Hydrogen in a lens-shaped cavity

Hard paraboloids keep an electron to r + z < 2 and r − z < 8, with H = −½∇² − 1/r, in atomic units. Enclose E, the lowest level with L_z = 1, in the 3D continuum.

Bounds are rounded outwards (lower ones down, upper ones up), as are the least and greatest ratios before they are added. Gaps come from the printed numbers.

The cavity runs from z = −4 to 1, so the free atom gives E ≥ −0.125. The ball of radius 1 about the nucleus fits inside, so a local-energy bound in it gives E ≤ 8.224. The ball of radius 5 contains the cavity, so a local-energy bound in it gives E ≥ 0.0075.

With ξ = r + z, η = r − z and ψ = (x + iy) f(ξ)g(η), r(H − ε)ψ/ψ = α(ξ) + β(η) − 1, where
  αf = −ξf″ − 2f′ − ½εξf,
  βg = −ηg″ − 2g′ − ½εηg.
For positive f and g that vanish at the wall, min α + min β ≥ 1 proves E ≥ ε, and max α + max β ≤ 1 proves E ≤ ε, since (H − ε)ψ/ψ then has one sign (Barta). Put ξ = 2t in f and η = 8t in g, with derivatives in t from now on. When a quotient's numerator and denominator are expanded in t^j(1 − t)^(n − j), it is a weighted mean of the ratios of their coefficients.

At ε = 0.63:
  αf = −½t f″ − f′ − 0.63t f, and a finite α needs f″(1) = −2f′(1),
  f = (1 − t)(44 − 27t + 2t² + t³) = 44 − 71t + 29t² − t³ − t⁴,
  α = (71 − 43.72t + 7.01t² − 1.26t³ − 0.63t⁴)/(44 − 27t + 2t² + t³),
  with ratios 71/44 ≈ 1.6136, 240.28/149 ≈ 1.6126, 301.85/185 ≈ 1.6316, 165.6/100 ≈ 1.6560, 32.4/20 ≈ 1.6200.
  βg = −0.125t g″ − 0.25g′ − 2.52t g, and a finite β needs g″(1) = −2g′(1),
  g = (1 − t)(2 + 6t + 4t² − 5t³ − 7t⁴ + 6t⁵ − t⁶) = 2 + 4t − 2t² − 9t³ − 2t⁴ + 13t⁵ − 7t⁶ + t⁷,
  β = (−1 − 4.54t − 1.12t² + 8.92t³ − 17.15t⁴ + 24.64t⁵ − 15.12t⁶ + 2.52t⁷)/(2 + 6t + 4t² − 5t³ − 7t⁴ + 6t⁵ − t⁶),
  with ratios −1/2 ≈ −0.5000, −11.54/20 ≈ −0.5770, −49.36/82 ≈ −0.6020, −99.78/175 ≈ −0.5702, −118.47/203 ≈ −0.5836, −73.59/127 ≈ −0.5794, −21.45/40 ≈ −0.5363, −2.85/5 ≈ −0.5700.
Since 1.612 − 0.602 > 1, E ≥ 0.63.

At ε = 0.8:
  αf = −½t f″ − f′ − 0.8t f,
  f = (1 − t)(9 − 6t + t²) = 9 − 15t + 7t² − t³,
  α = (15 − 13.2t + 4.8t² − 0.8t³)/(9 − 6t + t²),
  with ratios 15/9 ≈ 1.6667, 31.8/21 ≈ 1.5143, 23.4/16 ≈ 1.4625, 5.8/4 ≈ 1.4500.
  βg = −0.125t g″ − 0.25g′ − 3.2t g,
  g = (1 − t)(1 + 4t + 2t² − 5t³ + t⁴) = 1 + 3t − 2t² − 7t³ + 6t⁴ − t⁵,
  β = (−0.75 − 2.45t − 1.55t² − 10.15t³ + 16t⁴ − 3.2t⁵)/(1 + 4t + 2t² − 5t³ + t⁴),
  with ratios −0.75/1 ≈ −0.7500, −6.2/9 ≈ −0.6889, −18.85/28 ≈ −0.6732, −37/35 ≈ −1.0571, −22.5/18 ≈ −1.2500, −2.1/3 ≈ −0.7000.
Since 1.667 − 0.673 < 1, E ≤ 0.8.

Polynomials fitted to flatten α and β do better, and are checked exactly. Numerical solutions guide the fits and each ε. The ranges are taken at ε ≈ E, and gaps are relative to the rise 0.776 above the free level. Degree 2 gave no enclosure.
degree | range of α | range of β | lower | upper | relative gap | seconds
3 | 0.063 | 0.39 | 0.54 | 0.90 | 0.46 | 0.2
4 | 0.011 | 0.28 | 0.59 | 0.77 | 0.23 | 0.2
6 | 2.7e-5 | 0.012 | 0.6483 | 0.6538 | 0.0071 | 0.1
8 | 3.8e-8 | 2.4e-4 | 0.65095 | 0.65107 | 1.5e-4 | 0.1
11 | 6.5e-13 | 5.2e-7 | 0.65100818 | 0.65100843 | 3.2e-7 | 0.2
15 | 3.7e-15 | 2.8e-11 | 0.651008304505 | 0.651008304520 | 1.9e-11 | 0.2
α and β approach the separation constants 1.615 and −0.615 (uncertified).

Varying the limit on r + z:
limit on r + z | lower | upper
1.4 | 1.02275 | 1.02276
1.8 | 0.75035 | 0.75036
2 | 0.65100 | 0.65101
2.8 | 0.38483 | 0.38484